What does it cost to align the spins of No³²⁺?

The nobelium ion No³²⁺ has 70 electrons and a fixed nucleus, with H = Σᵢ(−½∇ᵢ² − 102/rᵢ) + W (continuum, nonrelativistic, atomic units), where W sums 1/rᵢⱼ over 2415 pairs. Bound the lowest energy E(S) at total spin S = 0, 5, 11, 16, 21, 26, 30, 34 and 35, and compare it with the ground state's, E₀.

Bounds, including those on the percentage cost of full polarization, are rounded outwards (lower ones down, upper ones up). Gaps and percentages come from the printed numbers.

The Hartree–Fock determinant [Xe] 4f¹⁴ 5d² ³F gives E₀ ≤ −32343. A multiplet of spin S or more has a component with 35 + S electrons up and 35 − S down, which fill levels separately. Without W, shell n holds n² of each at −5202/n²:

S | up, by shell | down, by shell | Σ 1/(2n²) | E(S) ≥
0 | 1 + 4 + 9 + 16 + 5 | 1 + 4 + 9 + 16 + 5 | 21/5 | −43697
5 | 1 + 4 + 9 + 16 + 10 | 1 + 4 + 9 + 16 | 21/5 | −43697
11 | 1 + 4 + 9 + 16 + 16 | 1 + 4 + 9 + 10 | 1653/400 | −42995
16 | 1 + 4 + 9 + 16 + 21 | 1 + 4 + 9 + 5 | 3261/800 | −42410
21 | 1 + 4 + 9 + 16 + 25 + 1 | 1 + 4 + 9 | 289/72 | −41761
26 | 1 + 4 + 9 + 16 + 25 + 6 | 1 + 4 + 4 | 137/36 | −39593
30 | 1 + 4 + 9 + 16 + 25 + 10 | 1 + 4 | 131/36 | −37859
34 | 1 + 4 + 9 + 16 + 25 + 14 | 1 | 115/36 | −33235
35 | 1 + 4 + 9 + 16 + 25 + 15 | 0 | 65/24 | −28178

This already excludes S = 35 for the ground state. Smearing the 70 electrons to Gaussians of width s lowers their repulsion, and their difference from a screening charge (charges q shaped like exp(−r²/a²)) has a positive Coulomb energy. Dropping that square gives Onsager's inequality W ≥ Σᵢu(rᵢ) − D, with u(r) = maxₛ[Σq erf(r/√(a² + s²))/r − 1/(√(2π)s)] and D = ΣΣqq′/√(π(a² + a′²)). That leaves independent electrons, whose lowest levels we add up. In −½∇² − 102/r + u with no condition on the spin, (q, a) = (3.2, 0.019), (12.4, 0.066), (31.1, 0.19), (23.1, 0.42) gives D ≤ 9802.73 and, per electron, the lower bounds 1s² −4645.74, 2s² −859.58, 2p⁶ −837.81, 3s² −253.17, 3p⁶ −241.86, 3d¹⁰ −220.22, 4s² −93.86, 4p⁶ −88.32, 4d¹⁰ −77.78, 4f¹⁴ −63.07, 5s² −45.15, 5p⁶ −42.63, 5d² −37.96, so E₀ ≥ −22997.62 − 9802.73 ≥ −32801.

Refitting the screening for each S, and taking a determinant of that spin, brackets each excitation energy:

S | determinant | E(S) ≤ | E(S) ≥ | E(S) − E₀
0 | [Xe] 4f¹⁴ 5d² | −32343 | −32801 | 0 to 458
5 | [Kr] 4d¹⁰ 4f¹⁴ 5s 5p³ 5d⁵ 5f | −32319 | −32774 | 0 to 482
11 | [Kr] 4d¹⁰ 4f⁸ 5s 5p³ 5d⁵ 5f⁷ | −32135 | −32574 | 0 to 666
16 | [Kr] 4d⁶ 4f⁷ 5s 5p³ 5d⁵ 5f⁷ 5g⁵ | −31878 | −32301 | 42 to 923
21 | [Ar] 3d¹⁰ 4s 4p³ 4d⁵ 4f⁷ 5s 5p³ 5d⁵ 5f⁷ 5g⁹ 6s | −31552 | −31954 | 389 to 1249
26 | [Ar] 3d⁵ 4s 4p³ 4d⁵ 4f⁷ 5s 5p³ 5d⁵ 5f⁷ 5g⁹ 6s 6p³ 6d² | −30465 | −30827 | 1516 to 2336
30 | [Ne] 3s 3p³ 3d⁵ 4s 4p³ 4d⁵ 4f⁷ 5s 5p³ 5d⁵ 5f⁷ 5g⁹ 6s 6p³ 6d⁵ 6f | −29444 | −29770 | 2573 to 3357
34 | 1s² 2s 2p³ 3s 3p³ 3d⁵ 4s 4p³ 4d⁵ 4f⁷ 5s 5p³ 5d⁵ 5f⁷ 5g⁹ 6s 6p³ 6d⁵ 6f⁵ | −25857 | −26111 | 6232 to 6944
35 | 1s 2s 2p³ 3s 3p³ 3d⁵ 4s 4p³ 4d⁵ 4f⁷ 5s 5p³ 5d⁵ 5f⁷ 5g⁹ 6s 6p³ 6d⁵ 6f⁶ | −21103 | −21318 | 11025 to 11698

Here are the certificates for four of these rows. For S = 11, (q, a) = (2.9, 0.018), (12.5, 0.064), (27.1, 0.18), (27.1, 0.44) and D ≤ 9364.49 (the unrounded sum of self-energies near 186, 974, 1628, 666 and cross terms near 615, 490, 201, 2001, 860, 1743). For S = 16, (q, a) = (2.7, 0.017), (10, 0.058), (24.1, 0.15), (33.2, 0.44) and D ≤ 9100.38 (the unrounded sum of self-energies near 171, 688, 1545, 999 and cross terms near 504, 486, 230, 1691, 844, 1942). For S = 30, (q, a) = (2.8, 0.018), (10.1, 0.059), (20.7, 0.19), (35.8, 0.51) and D ≤ 7364.34 (the unrounded sum of self-energies near 174, 690, 900, 1003 and cross terms near 517, 343, 222, 1186, 795, 1536). For S = 35, (q, a) = (2.9, 0.029), (10.7, 0.095), (26.6, 0.26), (29.6, 0.61) and D ≤ 6177.93 (the unrounded sum of self-energies near 116, 481, 1086, 573 and cross terms near 353, 333, 159, 1160, 579, 1340). Lower bounds on the filled levels:

subshell | S = 11 | S = 16 | S = 30 | S = 35
1s | 1↑ 1↓ −4654.78 | 1↑ 1↓ −4659.76 | 1↑ 1↓ −4723.59 | 1↑ −4841.38
2s | 1↑ 1↓ −868.31 | 1↑ 1↓ −874.52 | 1↑ 1↓ −929.69 | 1↑ −989.85
2p | 3↑ 3↓ −846.62 | 3↑ 3↓ −852.90 | 3↑ 3↓ −909.84 | 3↑ −978.87
3s | 1↑ 1↓ −261.59 | 1↑ 1↓ −266.92 | 1↑ −304.00 | 1↑ −329.51
3p | 3↑ 3↓ −250.39 | 3↑ 3↓ −255.78 | 3↑ −294.57 | 3↑ −322.73
3d | 5↑ 5↓ −228.86 | 5↑ 5↓ −234.50 | 5↑ −277.49 | 5↑ −309.38
4s | 1↑ 1↓ −99.23 | 1↑ 1↓ −102.70 | 1↑ −121.29 | 1↑ −132.12
4p | 3↑ 3↓ −93.76 | 3↑ 3↓ −97.29 | 3↑ −116.46 | 3↑ −128.13
4d | 5↑ 5↓ −83.42 | 5↑ 1↓ −87.15 | 5↑ −107.72 | 5↑ −120.33
4f | 7↑ 1↓ −69.33 | 7↑ −73.43 | 7↑ −96.52 | 7↑ −109.14
5s | 1↑ −47.30 | 1↑ −48.19 | 1↑ −56.36 | 1↑ −61.06
5p | 3↑ −44.74 | 3↑ −45.62 | 3↑ −53.87 | 3↑ −58.81
5d | 5↑ −40.02 | 5↑ −40.89 | 5↑ −49.33 | 5↑ −54.43
5f | 7↑ −33.91 | 7↑ −34.75 | 7↑ −43.41 | 7↑ −48.19
5g | empty | 5↑ −28.33 | 9↑ −36.28 | 9↑ −40.33
6s | empty | empty | 1↑ −31.28 | 1↑ −33.12
6p | empty | empty | 3↑ −30.00 | 3↑ −31.90
6d | empty | empty | 5↑ −27.68 | 5↑ −29.58
6f | empty | empty | 1↑ −24.69 | 6↑ −26.35

So E(11) ≥ −23208.87 − 9364.49 ≥ −32574, E(16) ≥ −23199.93 − 9100.38 ≥ −32301, E(30) ≥ −22405.05 − 7364.34 ≥ −29770 and E(35) ≥ −15139.34 − 6177.93 ≥ −21318. As −32301 > −32343, every ground state of No³²⁺ has S ≤ 15. S = 11 is not excluded: its determinant is 208 above the best one, but its gap is 439. Between neighbouring rows the bounds prove E(21) < E(26), E(26) < E(30), E(30) < E(34) and E(34) < E(35).

Each gap, split by evaluating the steps in the determinant, against its exchange energy X (uncertified):

S | gap | smearing loss | dropped square | the rest | X | gap/X
0 | 458 | 200 | 254 | 4 | 473 | 0.97
5 | 455 | 198 | 254 | 3 | 475 | 0.96
11 | 439 | 190 | 245 | 4 | 466 | 0.94
16 | 423 | 181 | 238 | 4 | 462 | 0.92
21 | 402 | 172 | 227 | 3 | 463 | 0.87
26 | 362 | 153 | 207 | 2 | 440 | 0.82
30 | 326 | 135 | 189 | 2 | 431 | 0.76
34 | 254 | 102 | 150 | 2 | 399 | 0.64
35 | 215 | 79 | 133 | 3 | 374 | 0.57

From S = 0 to 35 the antiparallel pairs, which no Fermi hole keeps apart, go from 1225 to 0, and the smearing loss from 42% to 21% of X. Full polarization costs between 34.0% and 35.7% of the total binding energy.